An acceptor in a spherical valence band in an exchange field

The Luttinger parameters are γ₁ = 1 and γ₂ = γ₃ = 0.4. With spin-3/2 matrices J, in effective atomic units, H = p² − 0.4(p·J)² − J_z − 1/r. Enclose E, the lowest level with F_z = L_z + J_z = 1/2 and odd parity, in the 3D continuum.

Bounds are rounded outwards (lower ones down, upper ones up), and each ε up to which W ≥ 0 is proved is rounded down. Gaps and percentages come from the printed numbers.

The bands' inverse masses are 0.2 and 1.8. At p = 0 the states J_z = 3/2, 1/2, −1/2, −3/2 have energies −1.5, −0.5, 0.5 and 1.5, so the lowest edge is E₀ = −1.5. The kinetic energy is ½p·Gp for a 12×12 matrix G, whose symmetric choice has eigenvalues −0.6 (×4), 1.4 (×6) and 3 (×2). The momenta commute, so 0.8iε_abc J_c can be added to G_ab for free, which makes them 0.2 (×10) and 5 (×2).

The kinetic energy is at least 0.1p², and the sector's lowest Coulomb level has n = 2, so E ≥ −1/(2·0.2·2²) − 1.5 ≥ −2.1250. From above, the trial function r e^(−λr) with nℓ, m, spin = 2p, −1, 3/2 has ⟨H⟩ = 0.58λ² − 0.5λ − 1.5, and λ = 0.43 gives E ≤ −1.6077.

To prove E ≥ ε, show that H − ε has no negative eigenvalue. For a share t of the kinetic energy, write H − ε = [t(p² + λ²)/2 − 1/r] + W. The bracket is diagonal in the Sturmians, which are Coulomb functions with the common exponent λ and ⟨1/r⟩ = 1. Its entries are tλn − 1, with n = radial nodes + ℓ + 1, so only the first few are negative. W is a sum of squares ‖Xψ‖². Projecting each Xψ on a few Sturmians can only lower it, and leaves a finite matrix (Bazley–Fox).

Now every square is projected on n ≤ N + 1 and ℓ ≤ max ℓ + 1. The upper bound is Rayleigh–Ritz's on n ≤ N, with its own λ, and both are checked in interval arithmetic.
N | max ℓ | functions | λ | t | lower | upper | gap/binding | seconds, given λ
2 | 1 | 3 | 1.6 | 0.19 | −1.744 | −1.610 | 0.84 | 0.09
3 | 2 | 6 | 1.4 | 0.198 | −1.695 | −1.613 | 0.51 | 0.09
4 | 3 | 13 | 1.4 | 0.177 | −1.674 | −1.638 | 0.22 | 0.1
6 | 5 | 31 | 1.4 | 0.16 | −1.6631 | −1.6548 | 0.052 | 0.1
8 | 6 | 53 | 1.2 | 0.198 | −1.66078 | −1.6582 | 0.016 | 0.1
11 | 7 | 102 | 1.2 | 0.198 | −1.66029 | −1.65993 | 0.0022 | 0.2
15 | 8 | 162 | 1.2 | 0.19 | −1.660182 | −1.66004 | 8.9e-4 | 0.2
21 | 9 | 300 | 1.2 | 0.198 | −1.6601533 | −1.6601410 | 7.7e-5 | 0.5
29 | 11 | 524 | 1.2 | 0.198 | −1.6601478 | −1.6601464 | 8.7e-6 | 2
The binding energy obeys 0.1601464 ≤ E₀ − E ≤ 0.1601478, and relative gaps use its lower end. The earlier lower bound falls short of the best upper one by 290% (heaviest mass).

At N = 21 and ε = −1.6601533, W = ½p·(G − 0.198)p + diag(0.0175933, 1.0175933, 2.0175933, 3.0175933).

Keeping only the lowest angular momenta, at N = 21 and the same λ, with t searched afresh:
max ℓ | its weight in ψ at N = 29 (uncertified) | lower | upper
1 | 0.7486 | none found | −1.615
3 | 0.2224 | −1.6665 | −1.649
5 | 0.0267 | −1.66077 | −1.6590
7 | 0.0021 | −1.660196 | −1.660067

At N = 21 and λ = 1.2, a small t leaves more Sturmians with tλn < 1, and a large t makes W ≥ 0 fail sooner:
t | 1/(tλ) | W ≥ 0 is proved up to ε = | lower
0.02 | 41.7 | −1.5144 | none found
0.05 | 16.7 | −1.5360 | none found
0.1 | 8.33 | −1.5720 | −1.660181
0.19 | 4.39 | −1.6368 | −1.6601549
0.198 | 4.21 | −1.6426 | −1.6601533

The best Ritz function's moments (uncertified), with the first trial's in brackets, are ⟨1/r⟩ ≈ 0.471 (0.215), ⟨r⟩ ≈ 3.15 (5.81), ⟨p²⟩ ≈ 1.39 (0.185), ⟨J_z⟩ ≈ 1.42 (1.50) and ⟨J_z²⟩ ≈ 2.12 (2.25).

Other levels, bounded the same way:
sector | level | lower | upper | level − E ≥ | ≤
F_z = 3/2, even | 1 | −2.55222 | −2.55202 | −0.89208 | −0.89187
F_z = 1/2, even | 1 | −1.87808 | −1.87738 | −0.21794 | −0.21723
F_z = 3/2, odd | 1 | −1.86941 | −1.86937 | −0.20927 | −0.20922

The sector's lowest level of H + gJ_z is concave in g, and its slope is the mean ⟨J_z⟩. So the chords between lower bounds at ±g and E ≤ −1.6601464 enclose that mean.
g | lower at g | lower at −g | mean ≥ | ≤
0.3 | −1.2471151 | −2.0948479 | 1.376 | 1.450
0.03 | −1.6175206 | −1.7029778 | 1.4208 | 1.4278
0.003 | −1.6558757 | −1.6644224 | 1.4235 | 1.4254